A trion with unlike holes: a lower bound from the local energy, built term by term

Particles 1, 2 and 3 move with masses 20, 100 and 1 and charges 1, 1 and −1, and their centre of mass is at rest. The distances of 1 and 2 from 3 are a and b, and from each other u. Throughout, ∇² stands for Σ∇ᵢ²/mᵢ and ∇f·∇g for Σ∇ᵢf·∇ᵢg/mᵢ, summed over the moving particles. E is the ground-state energy. In units with ħ = 1, in which the Coulomb energy of unit charges at unit distance is 1,
  H = −∇²/2 + V, with V = −1/a − 1/b + 1/u.
A large variational calculation gives E ≈ −0.55408 (computed), and the continuum starts at −50/101. The task is to prove a lower bound without a basis set.

The configurations are |a − b| ≤ u ≤ a + b. The cosines of the triangle's angles at 1, 2 and 3 are c₁ = (a² + u² − b²)/(2au), c₂ = (b² + u² − a²)/(2bu) and c = (a² + b² − u²)/(2ab). The lowest state is unique and has no nodes, so it is a function of a, b and u. With Δ = ∇²,
  |∇a|² = 21/20, |∇b|² = 101/100, |∇u|² = 3/50, ∇a·∇b = c, ∇a·∇u = c₁/20, ∇b·∇u = c₂/100, Δa = 21/(10a), Δb = 101/(50b), Δu = 3/(25u).

The local energy of φ = exp(−S) is
  W = Hφ/φ = V + ΔS/2 − |∇S|²/2.
For any state ψ of this form, integration by parts gives ⟨ψ|H − W|ψ⟩ = ∫|∇ψ − ψ∇φ/φ|²/2 ≥ 0, so E ≥ inf W (Barta's inequality). Here S must be finite inside the region. It may have cusps, but no kink across a surface, which would add a delta function to W. W is concave in the coefficients of S, so optimizing them is a convex problem with one constraint for each configuration, and only a few constraints are active. Adding a multiple of f to S changes W at the rate Δf/2 − ∇S·∇f. It can raise the best bound by at most its coefficient times the sum of these rates, weighted by the active constraints' Lagrange multipliers. Limits are for ε → 0⁺. Where W diverges, the constraint is that its leading coefficient is not negative, and the rates are those of that coefficient. The rates use the printed coefficients. Multipliers and optimized values are only computed. The multipliers add up to 1, apart from those where W diverges, and negligible ones are left out. “Proved” means that W ≥ the bound, with its denominators cleared, was verified rigorously for all configurations by Bernstein subdivision. Proved bounds are rounded down, and the gaps and their percentages come from the bounds and E as printed.

Start with S = αa + βb + γu, for which
  W = (21α − 20)/(20a) + (101β − 100)/(100b) + (3γ + 50)/(50u) − 21α²/40 − 101β²/200 − 3γ²/100 − αβc − αγc₁/20 − βγc₂/100.
With γ = 0, β = 1 and α = 0.96, E ≥ −1.95 is proved, which leaves a gap of 1.4 to the computed E.
At the optimum, the active constraints are:
  (1) a = 1/ε + 2, b = 2, u = 1/ε (particle 1 far away, in line on the same side of 3): W → −0.525α² − αβ − 0.05αγ − 0.505β² + 0.01βγ − 0.03γ² + 0.505β − 0.5, multiplier 0.5
  (2) a = 2, b = 1/ε + 2, u = 1/ε (particle 2 far away, in line on the same side of 3): W → −0.525α² − αβ + 0.05αγ − 0.505β² − 0.01βγ − 0.03γ² + 0.525α − 0.5, multiplier 0.5
  (3) a = 2 + ε, b = ε, u = 2 (particle 2 at 3, in line on the same side of 3): εW → 1.01β − 1, multiplier 1.7
  (4) a = ε, b = 2 + ε, u = 2 (particle 1 at 3, in line on the same side of 3): εW → 1.05α − 1, multiplier 1.6
Constraint (1) lies on a = 1/ε + ℓ, b = ℓ, u = 1/ε for some ℓ, where
  W → (101β − 100)/(100ℓ) − 3(5α/6 − β/6 + γ)²/100 − 121(α + β)²/240.

Each new term comes from a scan of simple ones, with constants sized from the variational wave function. Every candidate in turn is added, with all the coefficients roughly optimized, and one is picked by how much of the gap it closes, with a penalty for a long Δf. The other candidates shown are sampled afterwards, favouring those that gain, but leaving out any that beat it or nearly tie. Pairs of the candidates shown are tried too, though some may be skipped. A pair is kept only if it looks clearly better than those tried that include the term picked and have no tiny coefficient. The search also tries dropping a term that it added earlier, or changing any constant in it. These tries are reported only when they are adopted.

Round 1. About 180 candidates are tried for a term δf, including these:
  f = au/(20 + a + b + u).
  f = a²/(b + u), Δf = 63/(10(b + u)) − 101a²/(50b(b + u)²) − 3a²/(25u(b + u)²) − a(20c + c₁)/(5(b + u)²) + a²(107 + 2c₂)/(50(b + u)³).
  f = ln(5 + a), Δf = 21/(10a(5 + a)) − 21/(20(5 + a)²).
  f = b²/(a + u), Δf = 303/(50(a + u)) − 21b²/(10a(a + u)²) − 3b²/(25u(a + u)²) − b(100c + c₂)/(25(a + u)²) + b²(111 + 10c₁)/(50(a + u)³).
  f = (u − a)/(0.5 + b), Δf = −21/(10a(0.5 + b)) + 3/(25u(0.5 + b)) − 101(u − a)/(50b(0.5 + b)²) + (100c − c₂)/(50(0.5 + b)²) + 101(u − a)/(50(0.5 + b)³).
With all the coefficients optimized again:
  f | rates at (1), (2), (3), (4) | weighted sum | best δ | bound
  au/(20 + a + b + u) | −0.15, −0.74, −0.0070, 0.088 | −0.32 | no gain (meaning under about 1% of what is left to gain)
  a²/(b + u) | −2.5, 0, −1.0, 0 | −3.0 | −0.17 | −1.65
  ln(5 + a) | 0, −0.22, 0, 0.21 | 0.23 | no gain
  b²/(a + u) | 0, −2.5, 0, −1.1 | −3.0 | −0.16 | −1.67
  (u − a)/(0.5 + b) | 0.35, 0, 0, −0.42 | −0.50 | no gain
Some of their pairs, including the one that looked best, as δf + ηg:
  f | g | best δ, η | bound
  b²/(a + u) | (u − a)/(0.5 + b) | −0.55, −0.26 | −1.47
  au/(20 + a + b + u) | b²/(a + u) | −0.087, −0.17 | −1.67
  a²/(b + u) | b²/(a + u) | −0.14, −0.12 | −1.37
  ln(5 + a) | b²/(a + u) | 5.7, −0.40 | −0.93
Keep ln(5 + a) and b²/(a + u), so that S = αa + βb + γu + δ ln(5 + a) + ηb²/(a + u).
With η = −0.4, δ = 5.6, γ = 0.6, β = 1.11 and α = −0.23, E ≥ −0.95 is proved, which leaves a gap of 0.40.
At the optimum, the active constraints are:
  (1) a = 2.5, b = 0.49, u = 2.01 (in line on the same side of 3): multiplier 0.6
  (2) a = 1.1, b = 1/ε + 1.1, u = 1/ε (particle 2 far away, in line on the same side of 3): multiplier 0.25
  (3) a = 1/ε², b = 1/ε, u = 1/ε² + 1/ε (both far away, in line on opposite sides of 3): W → −0.525α² + αβ − 0.05αγ − 0.505β² − 0.01βγ − 0.03γ², multiplier 0.15
  (4) a = 0.42ε, b = ε, u = 1.42ε (both at 3, in line on opposite sides of 3): the coefficient of 1/ε in W, multiplier 0.24
Constraint (2) lies on a = ℓ, b = 1/ε + ℓ, u = 1/ε for some ℓ, where
  W → (21α − 21η − 20)/(20ℓ) + 21δ/(20ℓ(5 + ℓ)) − 21δ/(40(5 + ℓ)²) − 3(5α/6 − β/6 − γ − η/6 + 5δ/(6(5 + ℓ)))²/100 − 121(α + β + η + δ/(5 + ℓ))²/240.

Round 2. Try other constants in the term ln(5 + a), written as ln(k + a):
  k = 1: −0.83
  k = 2: −0.81
  k = 10: −1.05
Keep k = 2, so that S = αa + βb + γu + δ ln(2 + a) + ηb²/(a + u).
With η = −0.48, δ = 2, γ = 0.2, β = 1.16 and α = −0.06, E ≥ −0.82 is proved, which leaves a gap of 0.27.
At the optimum, the active constraints are:
  (1) a = 0.62, b = 1.6, u = 1.68 (86° apart as seen from 3): multiplier 0.5293
  (2) a = 2.46, b = 0.54, u = 1.92 (in line on the same side of 3): multiplier 0.33
  (3) a = 1, b = 1/ε + 1, u = 1/ε (particle 2 far away, in line on the same side of 3): multiplier 0.14
  (4) a = 0.05, b = 0.1, u = 0.15 (in line on opposite sides of 3): multiplier 0.0007

Round 3. About 180 candidates are tried for a term ζf, including these:
  f = u²/(2 + a + b + u), Δf = 9/(25(2 + a + b + u)) − 21u²/(10a(2 + a + b + u)²) − 101u²/(50b(2 + a + b + u)²) − u(9 + 5c₁ + c₂)/(25(2 + a + b + u)²) + u²(106 + 100c + 5c₁ + c₂)/(25(2 + a + b + u)³).
  f = (a − b)²/(1 + a + b)³.
  f = ln(2 − a + b + u), Δf = −21/(10a(2 − a + b + u)) + 101/(50b(2 − a + b + u)) + 3/(25u(2 − a + b + u)) − (106 − 100c − 5c₁ + c₂)/(50(2 − a + b + u)²).
  f = u/(1 + a + b), Δf = 3/(25u(1 + a + b)) − (5c₁ + c₂)/(50(1 + a + b)²) − 21u/(10a(1 + a + b)²) − 101u/(50b(1 + a + b)²) + u(103 + 100c)/(25(1 + a + b)³).
  f = ln(20 + u²), Δf = 9/(25(20 + u²)) − 6u²/(25(20 + u²)²).
With all the coefficients optimized again:
  f | rates at (1), (2), (3), (4) | weighted sum | best ζ | bound
  u²/(2 + a + b + u) | −0.032, 0.099, 0.40, −0.072 | 0.072 | 1.2 | −0.766
  (a − b)²/(1 + a + b)³ | 0.041, 0.026, 0, 1.9 | 0.032 | 0.47 | −0.796
  ln(2 − a + b + u) | −0.18, 0.74, 0, −4.9 | 0.15 | 0.82 | −0.736
  u/(1 + a + b) | −0.016, 0.20, 0, −3.3 | 0.055 | 0.23 | −0.802
  ln(20 + u²) | 0.00061, 0.0033, 0, 0.0078 | 0.0014 | 5.0 | −0.805
Keep ln(2 − a + b + u), so that S = αa + βb + γu + δ ln(2 + a) + ηb²/(a + u) + ζ ln(2 − a + b + u).
With ζ = 0.8, η = −0.31, δ = 2, γ = 0.06, β = 0.72 and α = 0.23, E ≥ −0.744 is proved, which leaves a gap of 0.19.
At the optimum, the active constraints are:
  (1) a = 0.93, b = 3.14, u = 2.85 (64° apart as seen from 3): multiplier 0.598
  (2) a = 2.17, b = 0.61, u = 1.96 (62° apart as seen from 3): multiplier 0.4
  (3) a = 1/ε, b = 0.36, u = 1/ε + 0.36 (particle 1 far away, in line on opposite sides of 3): multiplier 0.002
  (4) a = 0.3ε, b = ε, u = 1.3ε (both at 3, in line on opposite sides of 3): the coefficient of 1/ε in W, multiplier 0.059
Constraint (3) lies on a = 1/ε, b = ℓ, u = 1/ε + ℓ for some ℓ, where
  W → (101β − 100)/(100ℓ) + 101ζ/(100ℓ(2 + 2ℓ)) − 101ζ/(50(2 + 2ℓ)²) − 3(5α/6 + β/6 + γ + ζ/(3(2 + 2ℓ)))²/100 − 121(α − β − 2ζ/(2 + 2ℓ))²/240.

Round 4. About 180 candidates are tried for a term κf, including these:
  f = ab/(1 + a + b)², Δf = 101a/(50b(1 + a + b)²) + 21b/(10a(1 + a + b)²) + 2c/(1 + a + b)² − 2a(101 + 50c)/(25(1 + a + b)³) − 2b(21 + 10c)/(5(1 + a + b)³) + 3ab(103 + 100c)/(25(1 + a + b)⁴).
  f = b²/(5 + a + u)², Δf = 303/(50(5 + a + u)²) − 21b²/(5a(5 + a + u)³) − 6b²/(25u(5 + a + u)³) − 2b(100c + c₂)/(25(5 + a + u)³) + 3b²(111 + 10c₁)/(50(5 + a + u)⁴).
  f = au/(a + u), Δf = (6a⁴ + 5a³u − 5ab²u + 5au³ + 105u⁴)/(50au(a + u)³).
  f = a(b − u)/(2 + b + u).
  f = au/(2 + a + b + u).
With all the coefficients optimized again:
  f | rates at (1), (2), (3), (4) | weighted sum | best κ | bound
  ab/(1 + a + b)² | −0.038, −0.0075, 0, 0 | −0.026 | −0.97 | −0.725
  b²/(5 + a + u)² | −0.025, 0.019, 0, 0 | −0.0074 | no gain
  au/(a + u) | −0.20, −0.15, 0.26, 1.9 | −0.067 | −0.34 | −0.723
  a(b − u)/(2 + b + u) | −0.013, 0.42, 2.4, 0 | 0.17 | 0.22 | −0.706
  au/(2 + a + b + u) | −0.049, −0.15, −0.17, 0 | −0.090 | −1.1 | −0.685
Keep au/(2 + a + b + u), so that S = αa + βb + γu + δ ln(2 + a) + ηb²/(a + u) + ζ ln(2 − a + b + u) + κau/(2 + a + b + u).
With κ = −1.1, ζ = 1.2, η = −0.2, δ = 1.8, γ = 0, β = 0.48 and α = 0.62, E ≥ −0.687 is proved, which leaves a gap of 0.13.

So far, S = 0.62a + 0.48b + 1.8 ln(2 + a) − 0.2b²/(a + u) + 1.2 ln(2 − a + b + u) − 1.1au/(2 + a + b + u)
gives E ≥ −0.687. The gap is 9.5% of the first one, and 230% of the binding energy. Optimized, all the terms give −0.685, and leaving out one that was added earlier would give:
  without ln(2 + a): −1.65
  without b²/(a + u): −0.738
  without ln(2 − a + b + u): −0.80

The search went further. Those steps are left out, as each gained little or was not proved, but they did lead to a better bound. The best one proved is E ≥ −0.669, which leaves a gap of 0.11, and comes from
  S = 0.66a + 0.49b − 0.04u + 1.9 ln(2 + a) − 0.22b²/(a + u) + 1.2 ln(2 − a + b + u) − 1.3au/(2 + a + b + u) + 0.4(b − u)²/(2 + b + u)².